A two-dimensional donor in a 60° sector: local-energy bounds

In effective atomic units, H = −½∇² − 1/r acts in the 2D continuum region r < 6, 0 < φ < π/3, with ψ = 0 at r = 6 and ψ = 0 on the flat part of the boundary. Bound E, the second level with the angular factor sin 3φ, from both sides. Levels are counted within that sector.

Bounds, including intermediate ones, are rounded outwards (lower ones down, upper ones up). Gaps and shortfalls come from the printed numbers.

Removing the wall at r = 6 lowers every level, to the Coulomb level n = 3 + 3/2 = 9/2, so E ≥ −1²/(2·4.5²) ≥ −0.02470. A share 0.18 of the kinetic energy holds −1/r above its level n = 7/2, −(2/49)/0.18. The other 0.82 sees the empty cavity, whose second level exceeds 1.323, so E ≥ 0.82·1.323 − (2/49)/0.18 ≥ 0.8581. The tangent 1/r ≤ (11/8)/r² + 2/11 turns the empty cavity's Bessel order 3 into 5/2. That function's second positive zero exceeds 9.095, so E ≥ 9.095²/72 − 2/11 ≥ 0.9670.

The angular factor is an eigenfunction of the angular Laplacian with eigenvalue −9. Put r = 6x and write the radial function as r³ f(x). On 0 < x < 1,
  Hf = [−x f″ − 7f′ − 12f]/(72x).
The boundary condition is f(1) = 0. Any such f with one simple node and a bounded local energy e = Hf/f is the second eigenfunction of H − e, with eigenvalue 0, so E lies between the extremes of e. The node is put at x = 7/11. For e to stay finite, f needs f′(0) = −(12/7)f(0) (the cusp), f″(1) = −7f′(1) and f″(7/11) = −11f′(7/11).

The simplest choice is f = 147147 − 252252x − 644854x² + 1910844x³ − 1622621x⁴ + 461736x⁵ = (1 − x)(7 − 11x)(21021 + 18018x − 78823x² + 41976x³). Then e = (476596 − 340701x − 125928x²)/(378378 + 324324x − 1418814x² + 755568x³), which is least at x = 1 and greatest at x = 0, so 0.25 ≤ E ≤ 1.26.

Degree 6 allows:
  f = (1 − x)(7 − 11x)(147 + 126x − 743x² + 684x³ − 198x⁴) = 1029 − 1764x − 5852x² + 19548x³ − 21871x⁴ + 11088x⁵ − 2178x⁶,
  f′ = −1764 − 11704x + 58644x² − 87484x³ + 55440x⁴ − 13068x⁵,
  f″ = −11704 + 117288x − 262452x² + 221760x³ − 65340x⁴,
  72x·Hf = 114800x − 457572x² + 640264x³ − 347388x⁴ + 23760x⁵ + 26136x⁶,
  e = (4100 − 5799x + 1512x² + 594x³)/(2646 + 2268x − 13374x² + 12312x³ − 3564x⁴).
Expand both polynomials in x^j(1 − x)^(4 − j):
j | numerator | denominator | ratio
0 | 4100 | 2646 | 1.550
1 | 10601 | 12852 | 0.825
2 | 8715 | 9306 | 0.936
3 | 2621 | 2952 | 0.888
4 | 407 | 288 | 1.413
The denominators are positive, so f has no other zero and e is a weighted mean of the ratios. Rows 1 and 0, rounded outwards, prove 0.824 ≤ E ≤ 1.550.

Degree 7 does better:
  f = (1 − x)(7 − 11x)(539 + 462x − 1308x² − 1194x³ + 2489x⁴ − 924x⁵) = 3773 − 6468x − 11543x² + 20268x³ + 24527x⁴ − 64404x⁵ + 44011x⁶ − 10164x⁷,
  f′ = −6468 − 23086x + 60804x² + 98108x³ − 322020x⁴ + 264066x⁵ − 71148x⁶,
  f″ = −23086 + 121608x + 294324x² − 1288080x³ + 1320330x⁴ − 426888x⁵,
  72x·Hf = 262304x − 408720x² − 1224296x³ + 3247896x⁴ − 2395944x⁵ + 396792x⁶ + 121968x⁷,
  e = (4684 + 4746x − 17019x² + 6777x³ + 1386x⁴)/(4851 + 4158x − 11772x² − 10746x³ + 22401x⁴ − 8316x⁵).
Expand both polynomials in x^j(1 − x)^(5 − j):
j | numerator | denominator | ratio
0 | 4684 | 4851 | 0.966
1 | 28166 | 28413 | 0.991
2 | 48805 | 53370 | 0.914
3 | 31036 | 27396 | 1.133
4 | 6287 | 6480 | 0.970
5 | 574 | 576 | 0.997
Rows 2 and 3 prove 0.914 ≤ E ≤ 1.133. Subdivision sharpens that to 0.965 ≤ E ≤ 1.022, with e least at x = 0.

The next level in the sector is Δ ≈ 0.986 higher. Polynomials that share a numerical solution's node, near x = 0.6324, are fitted to flatten e about its energy. Checked exactly, they give:
degree | lower | upper | gap/Δ | seconds
7 | 0.973 | 1.015 | 0.043 | 0.01
9 | 0.9939 | 0.9964 | 0.0025 | 0.02
11 | 0.994978 | 0.995062 | 8.5e-5 | 0.03
13 | 0.9950161 | 0.9950181 | 2.0e-6 | 0.04
16 | 0.9950170716 | 0.9950170744 | 2.8e-9 | 0.07

At E ≈ 0.9950 the eigenfunction's series begins 1 − 1.71x − 3.19x² + 5.97x³ + 3.93x⁴ − 8.63x⁵, and f/3773 begins 1 − 1.71x − 3.06x² + 5.37x³ + 6.50x⁴ − 17.1x⁵. The printed f of degree 7 has ⟨r⟩ ≈ 3.476, against 3.483 for the eigenfunction (both uncertified). Its bounds are 0.058 Δ apart, while its mean energy is only 9.1e-5 Δ below E (from unrounded values). With the node held at 7/11, the fit of degree 16 gives only 0.974 ≤ E ≤ 1.025, a gap of 0.052 Δ. The comparison bounds fall short of the best upper bound by 1.0 Δ (free atom), 0.14 Δ (shared kinetic energy) and 0.028 Δ (inverse-square tangent).

Local-energy bounds on the same level with ∂ψ/∂r = −σψ at r = 6:
σ | lower | upper
0 | 0.59268 | 0.59269
0.2 | 0.63128 | 0.63129
2 | 0.83743 | 0.83744
∞ (ψ = 0) | 0.99501 | 0.99502